A local average in the repulsive lattice gas on a two-dimensional net with coordination 3 and 4

The infinite net has sites A, B, C and D in each cell (x,y). The bonds are A–B, A–D, A–D(−1,−1), B–C, B–C(−1,0), B–C(0,−1), C–D and their translates, where a bare letter means cell 0. Each site holds n = 0 or 1 particles. The Boltzmann weight has a factor (1/3)^(nᵢnⱼ) for each bond and 2^nᵢ for each site. Bound ⟨nᵢ⟩ on site A, averaged over the lattice's symmetries, in any periodic Gibbs state.

Bounds are rounded outwards (lower ones down, upper ones up), and the gaps between them come from the printed numbers.

Averaging over lattice symmetries keeps a state Gibbs. In a Gibbs state any finite set of free sites has Boltzmann probabilities given its boundary (the Dobrushin–Lanford–Ruelle equations), but the boundary's distribution is unknown. So any quantity's average lies between its least and greatest conditional mean, and terms that average to zero by symmetry may be added to it first. The tables give these conditional means, with one boundary state for each distinct row of means, and in each ⟨X⟩ is the wanted average.

Let site 0 = A be free, with the boundary 1 = B, 2 = D, 3 = D(−1,−1). Take X = n₀ and Y = (n₂ + n₃)/2. By symmetry ⟨X⟩ = ⟨Y⟩.
boundary | odds 0:1 | X | Y | X − (3/10)(X − Y) | X − (14/43)(X − Y)
000 | 1:2 | 2/3 | 0 | 0.467 | 58/129
001 | 3:2 | 2/5 | 1/2 | 0.430 | 0.433
011 | 9:2 | 2/11 | 1 | 0.427 | 0.448
100 | 3:2 | 2/5 | 0 | 0.280 | 0.270
101 | 9:2 | 2/11 | 1/2 | 61/220 | 0.285
111 | 27:2 | 2/29 | 1 | 0.348 | 0.372
X − (3/10)(X − Y) is least at 101, so ⟨X⟩ ≥ 61/220. X − (14/43)(X − Y) is greatest at 000, so ⟨X⟩ ≤ 58/129.

Let sites 0 = A and 1 = B be free, with the boundary 2 = D, 3 = D(−1,−1), 4 = C, 5 = C(−1,0), 6 = C(0,−1). Take X = n₀, Y = (n₂ + n₃)/2, V = n₁ and W = (n₄ + n₅ + n₆)/3. By symmetry ⟨X⟩ = ⟨Y⟩ and ⟨V⟩ = ⟨W⟩.
boundary | odds 00:01:10:11 | X | Y | V | W | X − (1/3)(X − Y) + (2/39)(V − W) | X − (14/47)(X − Y) + (5/82)(V − W)
00000 | 3:6:6:4 | 10/19 | 0 | 10/19 | 0 | 0.378 | 0.402
00001 | 9:6:18:4 | 22/37 | 0 | 10/37 | 1/3 | 0.393 | 0.4136
00011 | 27:6:54:4 | 58/91 | 0 | 10/91 | 2/3 | 0.396 | 0.4136
00111 | 81:6:162:4 | 166/253 | 0 | 10/253 | 1 | 0.388 | 0.402
01000 | 9:18:6:4 | 10/37 | 1/2 | 22/37 | 0 | 0.3773 | 0.375
01001 | 27:18:18:4 | 22/67 | 1/2 | 22/67 | 1/3 | 0.385 | 0.379
01011 | 81:18:54:4 | 58/157 | 1/2 | 22/157 | 2/3 | 0.386 | 0.376
01111 | 243:18:162:4 | 166/427 | 1/2 | 22/427 | 1 | 0.377199 | 0.364
11000 | 27:54:6:4 | 10/91 | 1 | 58/91 | 0 | 0.439 | 0.4139
11001 | 81:54:18:4 | 22/157 | 1 | 58/157 | 1/3 | 0.429 | 0.398
11011 | 243:54:54:4 | 58/355 | 1 | 58/355 | 2/3 | 0.416 | 0.382
11111 | 729:54:162:4 | 166/949 | 1 | 58/949 | 1 | 0.402 | 0.363
X − (1/3)(X − Y) + (2/39)(V − W) is least at 01111, so ⟨X⟩ ≥ 0.3771. X − (14/47)(X − Y) + (5/82)(V − W) is greatest at 11000, so ⟨X⟩ ≤ 0.4139.

Using every such identity gives a linear program for the boundary states' probabilities. Each row below adds one set of free sites, which replaces any that it contains. Gaps are relative to |⟨nᵢ⟩|, which is 0.392 at the last row's midpoint.
region added | unknowns | ⟨nᵢ⟩ ≥ | ⟨nᵢ⟩ ≤ | gap | time
each single site | 20 | 0.374 | 0.422 | 12% | 0.01 s
D(−1,−1), A | 22 | 0.380 | 0.409 | 7.4% | 0.01 s
A, D | 32 | 0.382 | 0.402 | 5.1% | 0.01 s
A, B | 44 | 0.383 | 0.401 | 4.6% | 0.02 s
A, D, A(1,1) | 56 | 0.386 | 0.399 | 3.3% | 0.02 s
A, B, D | 56 | 0.386 | 0.398 | 3.1% | 0.02 s
D(−1,−1), A, D, A(1,1) | 60 | 0.387 | 0.398 | 2.8% | 0.02 s
A, D, A(1,1), D(1,1), A(2,2) | 152 | 0.3872 | 0.3969 | 2.5% | 0.05 s
D(−1,−1), A, D, A(1,1), D(1,1), A(2,2) | 160 | 0.3873 | 0.3969 | 2.4% | 0.05 s
A, D, A(1,1), D(1,1), A(2,2), D(2,2), A(3,3) | 536 | 0.3873 | 0.3969 | 2.4% | 0.8 s

In row 9, the range is [0.1916, 0.5736] from one region and its own symmetries alone, [0.3828, 0.4001] with identities between single sites and [0.3873, 0.3969] with those between pairs. The largest shifts, in total variation, that each neighbour alone can cause in a site's distribution sum to as much as 4×4/15 ≈ 1.07, so Dobrushin's criterion does not apply. With the weight (1/3)^(nᵢnⱼ) changed to w^(nᵢnⱼ), row 9 gives [0.3126, 0.3481] at w = 1/8, [0.3390, 0.3622] at w = 1/5, [0.4506, 0.4530] at w = 1/2 and [0.5189, 0.5192] at w = 2/3.